Ground state of a quantum tree with seven Dirichlet ends

The wires are AB, AC, CD, CF, DE, EG, EH, HI, IJ, IK, JL, KM, KN, AO, CO, DO, HO, JO, NO, NO of length 1. On each, the Hamiltonian is −d²/dx². At an end marked O, ψ = 0. At the vertices A to N, ψ is continuous and its outgoing slopes add up to zero. Bound the lowest level λ₁.

Bounds are rounded outwards (lower ones down, upper ones up), and the tabulated energies are rounded up. Gaps come from the printed bounds.

The total length is 20, and cutting AB, CF, EG, JL or KM would isolate a part from O, so rearrangement onto an interval with one free end gives λ₁ ≥ π²/1600 ≥ 0.00616.

The torsion function w solves −w″ = 1. Its vertex values, named after the vertices, obey Σ(own − neighbour's)/ℓ = Σℓ/2, summed over a vertex's wires, of lengths ℓ:

6A − 2B − 2C = 3
−2A + 2B = 1
−A + 4C − D − F = 2
−2C + 6D − 2E = 3
−2D + 6E − 2G − 2H = 3
−2C + 2F = 1
−2E + 2G = 1
−2E + 6H − 2I = 3
−2H + 6I − 2J − 2K = 3
−2I + 6J − 2L = 3
−2I + 6K − 2M − 2N = 3
−2J + 2L = 1
−2K + 2M = 1
−2K + 6N = 3

So (A, B, C, D, E, F, G, H, I, J, K, L, M, N) = (819, 1004, 898, 950, 1397, 1083, 1582, 1104, 1360, 1050, 1371, 1235, 1556, 642)/370.

wire | ℓ | w, with x from the first end | maximum | ∫w | ∫w²
AB | 1 | 819/370 + x − x²/2 | 2.714 at B | 2.547 | 6.51
AC | 1 | 819/370 + 132x/185 − x²/2 | 2.468 at x = 132/185 | 2.404 | 5.78
CD | 1 | 449/185 + 237x/370 − x²/2 | 2.632 at x = 237/370 | 2.581 | 6.66
CF | 1 | 449/185 + x − x²/2 | 2.927 at F | 2.760 | 7.64
DE | 1 | 95/37 + 316x/185 − x²/2 | 3.776 at E | 3.255 | 10.72
EG | 1 | 1397/370 + x − x²/2 | 4.276 at G | 4.109 | 16.91
EH | 1 | 1397/370 − 54x/185 − x²/2 | 3.776 at E | 3.463 | 12.05
HI | 1 | 552/185 + 441x/370 − x²/2 | 136/37 at I | 3.413 | 11.69
IJ | 1 | 136/37 − 25x/74 − x²/2 | 136/37 at I | 3.340 | 11.22
IK | 1 | 136/37 + 98x/185 − x²/2 | 3.816 at x = 98/185 | 3.774 | 14.24
JL | 1 | 105/37 + x − x²/2 | 3.338 at L | 3.171 | 10.08
KM | 1 | 1371/370 + x − x²/2 | 4.205 at M | 4.039 | 16.33
KN | 1 | 1371/370 − 272x/185 − x²/2 | 3.705 at K | 2.804 | 8.19
AO | 1 | 819/370 − 317x/185 − x²/2 | 2.214 at A | 1.190 | 1.83
CO | 1 | 449/185 − 713x/370 − x²/2 | 2.427 at C | 1.297 | 2.17
DO | 1 | 95/37 − 153x/74 − x²/2 | 95/37 at D | 1.367 | 2.42
HO | 1 | 552/185 − 919x/370 − x²/2 | 2.984 at H | 1.575 | 3.22
JO | 1 | 105/37 − 173x/74 − x²/2 | 105/37 at J | 1.502 | 2.93
NO | 1 | 321/185 − 457x/370 − x²/2 | 1.735 at N | 0.951 | 1.16
NO | 1 | 321/185 − 457x/370 − x²/2 | 1.735 at N | 0.951 | 1.16

For a positive function, the least value of −w″/w is a lower bound (Barta), so λ₁ ≥ 1/max w ≥ 0.2338. As a trial state, w gives λ₁ ≤ ∫w/∫w² ≈ 50.49/152.9, at most 0.3303.

Grounding one more vertex (ψ = 0 there) gives a lowest level of at most λ₂. The new torsion function peaks at 71/17 for A, 4.192 for B, 4.124 for C, 4 for D, 175/47 for E, 4.173 for F, 3.959 for G, 62/19 for H, 83/25 for I, 3.903 for J, 61/16 for K, 41/10 for L, 4.035 for M and 4.133 for N. With H grounded it has A = 29/14, B = 18/7, C = 15/7, D = 13/7, E = 27/14, F = 37/14, G = 17/7, I = 40/19, J = 39/19, K = 105/38, L = 97/38, M = 62/19, N = 27/19 and peaks at M, so Barta gives λ₂ ≥ 0.306.

With more digits, the energy of w is 50.492/152.90 ≈ 0.33023, and its variance is 20/152.90 − 0.33023² ≈ 0.02175. Temple's inequality needs λ₂ above that energy, so 0.306 is of no use with w. Each further step solves −v″ = w and replaces w by v. The table gives its energy and variance, and Temple's bound both with λ₂ ≥ 0.306 and with λ₂ ≥ 0.466, which an exact count of levels proves.

step | upper | variance | lower, with 0.306 | with 0.466 | smaller gap/upper | time so far
1 | 0.3303 | 0.02175 | no bound | 0.1700 | 49% | <1 ms
2 | 0.31993 | 0.00089 | no bound | 0.3138 | 1.9% | 3 ms
3 | 0.3177 | 0.00027 | no bound | 0.3158 | 0.60% | 5 ms
4 | 0.31681 | 9.96×10⁻⁵ | no bound | 0.31614 | 0.21% | 9 ms

With the bound on λ₂ at 1.47 times the last energy, this converges slowly. On a wire of length ℓ, a solution of energy k² is fixed by its end values, which allows an exact count. The number of levels below k² is Σ⌊kℓ/π⌋ plus the number of negative Gaussian pivots of the vertex matrix with diagonal Σ cot kℓ and off-diagonals −1/sin kℓ.

Here every kℓ is below π, so only the pivots count.

k | pivots, A to N | count
0.5623 | 4.76, 0.848, 4.96, 4.05, 3.89, 0.727, 0.649, 2.47, 3.33, 3.71, 3.40, 0.554, 0.397, 0.0049 | 0
0.5624 | 4.76, 0.848, 4.96, 4.05, 3.89, 0.726, 0.648, 2.46, 3.33, 3.70, 3.40, 0.553, 0.396, −0.0058 | 1

The count alone gives 0.31618 ≤ λ₁ ≤ 0.31630.